9 particles with the Yukawa repulsion exp(−2r)/r in a periodic 2D cell

9 identical classical particles lie in a periodic cell of area 9, which is a rhombus with cos γ = 1/4. They and their images interact by v(r) = exp(−2r)/r. Enclose e₀, the least value of the energy per particle e.

Bounds, including those on the frustration, are rounded outwards (lower ones down, upper ones up). Gaps come from the printed bounds.

The edges are 3.049, 3.049, and the wave exp(2πik·x) with indices (n₁ n₂) has k² = q/17.428, where q = 2n₁² + 2n₂² − n₁n₂. Take Ewald's split v = s + w with s = ∫ exp(−τr²) exp(−1/τ) dτ/√(πτ) over τ > π, and let a hat denote the Fourier transform. Then e = b + ½ Σ s(r) + ½ Σ m ŵ(k). The first sum is over a particle's partners and images, averaged over particles, and the second over k ≠ 0, with m = |Σ exp(2πik·x)|²/81. The constant is b = [ŵ(0) − w(0)]/2 = 0.36505. Both sums are nonnegative, so e₀ ≥ 0.3650.

A Bravais lattice fits if its reciprocal basis has integer indices with determinant ±9. The best found are:
basis | q | first three r (partners) | ½ Σ s | ½ Σ m ŵ | e, at most
(3 0) (2 3) | 18, 20 | 1.016 (2), 1.071 (2), 1.149 (2) | 0.01613 | 0.01405 | 0.39523
(3 0) (0 3) | 18, 18 | 1.016 (4), 1.245 (2), 1.607 (2) | 0.01765 | 0.01529 | 0.39799
(1 3) (3 0) | 17, 18 | 0.988 (2), 1.016 (2), 1.355 (2) | 0.019184 | 0.016542 | 0.40078
(2 −1) (3 3) | 12, 27 | 0.83 (2), 1.245 (2), 1.312 (2) | 0.0373 | 0.0307 | 0.4331
None of 304 numerical descents beats the first.

Following Delsarte and Yudin, move a function g(x) = Σ g_k cos(2πk·x)/9 from the first sum to the second. Both stay nonnegative if g lies below s summed over images and g_k ≥ −ŵ(k), and the bound rises by [g₀ − g(0)]/2. Linear programs find g, and Taylor bounds on boxes prove the inequality. Gaps are relative to the 0.0302 between b and the upper bound. Unused waves have g_k = 0, so their ½ Σ m ŵ is dropped, which is listed for the best trial on the same scale. The relaxed (dual) optimum can give an unused wave an impossible m ≤ −0.002, and the first with k² < 5.5 is named.
q up to | waves | lower bound | gap | dropped | violated | seconds
5 | 8 | 0.3728 | 74% | 47% | m(2 0) = −0.28 | 0.06
8 | 16 | 0.3786 | 55% | 47% | m(2 −1) = −0.060 | 0.09
18 | 30 | 0.38563 | 32% | 23% | m(3 3) = −0.29 | 0.2
38 | 66 | 0.39452 | 2.4% | under 0.1% | m(3 −3) = −0.11 | 0.2
57 | 94 | 0.39494 | 0.96% | under 0.1% | m(4 −4) = −0.029 | 0.3
83 | 138 | 0.39494 | 0.96% | under 0.1% | m(6 5) = −0.048 | 0.3
So 0.39494 ≤ e₀ ≤ 0.39523.

Some waves of the best certificate, with m averaged over those related by symmetry (uncertified; 0 means zero within the solvers' tolerance):
indices | number | q | k | ŵ | ŵ + g_k | m, relaxed | m, trial
(1 0) | 4 | 2 | 0.339 | 0.525 | 0.563 | 0 | 0
(1 1) | 2 | 3 | 0.415 | 0.363 | 0.387 | 0 | 0
(1 −1) | 2 | 5 | 0.536 | 0.190 | 0.198 | 0 | 0
(2 0) | 4 | 8 | 0.678 | 0.0810 | 0.0736 | 0 | 0
(2 1) | 4 | 8 | 0.678 | 0.0810 | 0.0742 | 0 | 0
(2 −1) | 4 | 12 | 0.830 | 0.0291 | 0.0177 | 0 | 0
(2 2) | 2 | 12 | 0.830 | 0.0291 | 0.0186 | 0 | 0
(3 1) | 4 | 17 | 0.988 | 0.00896 | 0 | 0.028 | 0
(3 0) | 4 | 18 | 1.016 | 0.00713 | 0 | 0.43 | 0.50
(2 −2) | 2 | 20 | 1.071 | 0.00456 | 0 | 0.23 | 0
(3 2) | 4 | 20 | 1.071 | 0.00456 | 0 | 0.49 | 0.50
(3 −1) | 4 | 23 | 1.149 | 0.00236 | 0 | 0.38 | 0.50
(3 3) | 2 | 27 | 1.245 | 0.000997 | 0 | 0.033 | 0
(4 1) | 4 | 30 | 1.312 | 0.000529 | 0 | 0.10 | 0
Over all waves, and from unrounded values, the trial's ½ Σ (ŵ + g_k) m is under 1% of the gap, and its pairs' s − g is the rest.

The infinite triangular crystal has e = 0.393543. This cell provably frustrates it, by between 0.0013 and 0.0017 per particle.